Thermal correlation of the spin-½ anisotropic XY ferromagnet in a field on the honeycomb lattice at T = 16

The infinite honeycomb lattice has sites A and B in each cell (x,y). The bonds are A–B, A–B(−1,0), A–B(0,−1) and their translates, where a bare letter means cell 0. Each site has Pauli matrices X, Y, Z, and H is the sum of −2 XᵢXⱼ − YᵢYⱼ over bonds and −3 Zᵢ over sites. Bound ⟨X₁X₂⟩, where spin 1 is on A and spin 2 is on B, in any equilibrium state at temperature T = 16 that has all of H's symmetries.

Bounds are rounded outwards (lower ones down, upper ones up), unless marked "about". Gaps come from the printed numbers.

In equilibrium no local operator a can lower the free energy, which gives the energy–entropy balance ⟨a†[H,a]⟩/T ≥ ⟨a†a⟩ ln(⟨a†a⟩/⟨aa†⟩). The right side is convex, and so at least its tangent (1 + t)⟨a†a⟩ − c⟨aa†⟩ whenever c ≥ eᵗ.

Number the nearby sites 3 = B(−1,0), 4 = B(0,−1), 5 = A(1,0), 6 = A(0,1). Then [H, X₁] = 2iZ₁Y₂ + 2iZ₁Y₃ + 2iZ₁Y₄ − 6iY₁ and [H, Z₁] = 4iY₁X₂ − 2iX₁Y₂ + 4iY₁X₃ − 2iX₁Y₃ + 4iY₁X₄ − 2iX₁Y₄, and so on. Symmetry, with complex conjugation, reduces the averages needed below to m₁ = ⟨X₁X₂⟩, m₂ = ⟨Y₁Y₂⟩, m₃ = ⟨Z₁Z₂⟩, m₄ = ⟨Z₁⟩, m₅ = ⟨Y₂Y₃⟩, m₆ = ⟨X₂X₃⟩, m₇ = ⟨Z₁X₂X₃⟩, m₈ = ⟨Y₁Y₂Z₃⟩, m₉ = ⟨X₁X₂Z₃⟩ and m₁₀ = ⟨Z₁Y₂Y₃⟩. Each inequality is scaled to whole numbers.

For a lower bound:
a = Z₂ − iX₁Y₂ + Z₁ has ⟨a†a⟩ = 3 − 2m₁ + 2m₂ + 2m₃, ⟨aa†⟩ = 3 + 2m₁ − 2m₂ + 2m₃ and ⟨a†[H,a]⟩ = −4 + 32m₁ + 10m₂ − 4m₃ + 12m₄ + 8m₅ − 16m₆, and with t = 1/8, c = 17/15 gives −27 + 782m₁ − 467m₂ − 28m₃ + 90m₄ + 60m₅ − 120m₆ ≥ 0.
a = X₂ − iY₂ + X₁Z₂ − iY₁ has ⟨a†a⟩ = 4 − 2m₁ + 2m₂ + 2m₃ + 2m₄, ⟨aa†⟩ = 4 + 2m₁ + 2m₂ − 2m₃ − 2m₄ and ⟨a†[H,a]⟩ = 4 + 36m₁ + 6m₂ − 8m₃ + 24m₄ − 16m₆ − 16m₇, and with t = 1/8, c = 17/15 gives 34 + 812m₁ + 47m₂ − 602m₃ − 362m₄ − 120m₆ − 120m₇ ≥ 0.
a = −iY₂ + X₁Z₂ − iY₁Z₂ − iZ₁Y₂ has ⟨a†a⟩ = 4 + 4m₄, ⟨aa†⟩ = 4 + 4m₁ and ⟨a†[H,a]⟩ = 4 + 56m₁ + 20m₂ + 8m₃ + 12m₄ + 16m₆ + 16m₇ + 8m₈ + 32m₉, and with t = 1/8, c = 17/15 gives 17 + 482m₁ + 75m₂ + 30m₃ − 225m₄ + 60m₆ + 60m₇ + 30m₈ + 120m₉ ≥ 0.
a = −iY₂ + X₁Z₂ + iY₁ − Z₁X₂ has ⟨a†a⟩ = 4 − 4m₁ − 4m₂ − 4m₃, ⟨aa†⟩ = 4 + 4m₁ − 4m₂ + 4m₃ and ⟨a†[H,a]⟩ = −16 + 48m₁ + 32m₂ + 16m₃ − 16m₅ − 32m₆, and with t = −1/8, c = 23/26 gives −25 + 261m₁ + 51m₂ + 209m₃ − 26m₅ − 52m₆ ≥ 0.
a = Z₂ − iX₁Y₂ + Y₁Y₂ − Z₁Z₂ has ⟨a†a⟩ = 4 − 4m₄, ⟨aa†⟩ = 4 + 4m₁ and ⟨a†[H,a]⟩ = −20 + 56m₁ + 20m₂ − 8m₃ + 28m₄ + 16m₆ − 16m₇ − 8m₈ − 32m₉, and with t = −1/4, c = 11/14 gives −31 + 186m₁ + 35m₂ − 14m₃ + 133m₄ + 28m₆ − 28m₇ − 14m₈ − 56m₉ ≥ 0.
Added with weights 5, 3, 12, 9, 25, these make −829 + 19129m₁ + 40m₂ − 55m₃ − 11m₄ + 66m₅ − 8m₆ − 340m₇ + 10m₈ + 40m₉ ≥ 0. As no m exceeds 1 in size, m₁ ≥ 7/517, about 0.014.

For an upper bound:
a = −Y₁Y₂ − Z₁Z₂ has ⟨a†a⟩ = 2 − 2m₁, ⟨aa†⟩ = 2 − 2m₁ and ⟨a†[H,a]⟩ = 32m₁ + 8m₂ + 12m₄ − 32m₆, and with t = 0, c = 1 gives 8m₁ + 2m₂ + 3m₄ − 8m₆ ≥ 0.
a = X₂ − iY₂ − iY₁Z₂ + iZ₁Y₂ has ⟨a†a⟩ = 4 − 2m₁ − 2m₂ − 2m₃, ⟨aa†⟩ = 4 − 2m₁ + 2m₂ + 2m₃ − 4m₄ and ⟨a†[H,a]⟩ = 8 + 42m₁ + 12m₂ − 8m₃ + 6m₄ − 8m₅ − 32m₆ + 8m₇ − 16m₉ − 4m₁₀, and with t = 1/8, c = 17/15 gives 64 + 313m₁ + 632m₂ + 482m₃ − 499m₄ − 60m₅ − 240m₆ + 60m₇ − 120m₉ − 30m₁₀ ≥ 0.
a = Z₂ + iX₁Y₂ has ⟨a†a⟩ = 2 + 2m₁, ⟨aa†⟩ = 2 − 2m₁ and ⟨a†[H,a]⟩ = 8 + 24m₁ + 12m₂ − 4m₃ + 12m₄ + 16m₆, and with t = 1/2, c = 5/3 gives 10 − 58m₁ + 9m₂ − 3m₃ + 9m₄ + 12m₆ ≥ 0.
a = Z₂ + iX₁Y₂ − iY₁X₂ − Z₁ has ⟨a†a⟩ = 4 + 4m₁ + 4m₂ − 4m₃, ⟨aa†⟩ = 4 − 4m₁ − 4m₂ − 4m₃ and ⟨a†[H,a]⟩ = 24 + 56m₁ + 40m₂ − 24m₃ + 16m₅ + 32m₆, and with t = 1/2, c = 5/3 gives 13 − 55m₁ − 61m₂ − 13m₃ + 6m₅ + 12m₆ ≥ 0.
a = Z₂ + iX₁Y₂ + Y₁Y₂ + Z₁Z₂ has ⟨a†a⟩ = 4 + 4m₄, ⟨aa†⟩ = 4 − 4m₁ and ⟨a†[H,a]⟩ = 20 + 56m₁ + 20m₂ + 8m₃ + 28m₄ − 16m₆ − 16m₇ + 8m₈ + 32m₉, and with t = 1/2, c = 5/3 gives 23 − 38m₁ + 15m₂ + 6m₃ − 51m₄ − 12m₆ − 12m₇ + 6m₈ + 24m₉ ≥ 0.
Added with weights 81, 1, 56, 23, 5, these make 1038 − 3742m₁ − 30m₂ + 45m₃ − 7m₄ + 78m₅ + 30m₈ − 30m₁₀ ≥ 0. As no m exceeds 1 in size, m₁ ≤ 629/1871, about 0.336.

Imposing this for every a on k connected sites, at 12 equally spaced t up to ±0.6875, with stationarity and positive density matrices on k + 1 sites, is a semidefinite program. Gaps are relative to the last interval's midpoint, 0.130.
k | shapes of k sites | unknown averages | m₁ ≥ | m₁ ≤ | gap | time
1 | 1 | 4 | −0.096 | 1.000 | 843% | 0.08 s
2 | 1 | 12 | 0.052 | 0.241 | 145% | 0.1 s
3 | 1 | 74 | 0.086 | 0.173 | 67% | 1 s

At k = 3, the range is [−0.840, 0.840] without the balance inequalities, [0.083, 0.330] with only the negative t, [0.075, 0.176] with only the positive t, and [0.086, 0.176] with four t up to ±0.5625. Leaving out stationarity gives [0.081, 0.181]. At other temperatures, with the t spaced to suit, it is [0.028, 0.034] at T = 64, [0.053, 0.074] at T = 32, [0.111, 0.419] at T = 8 and [0.113, 0.723] at T = 4.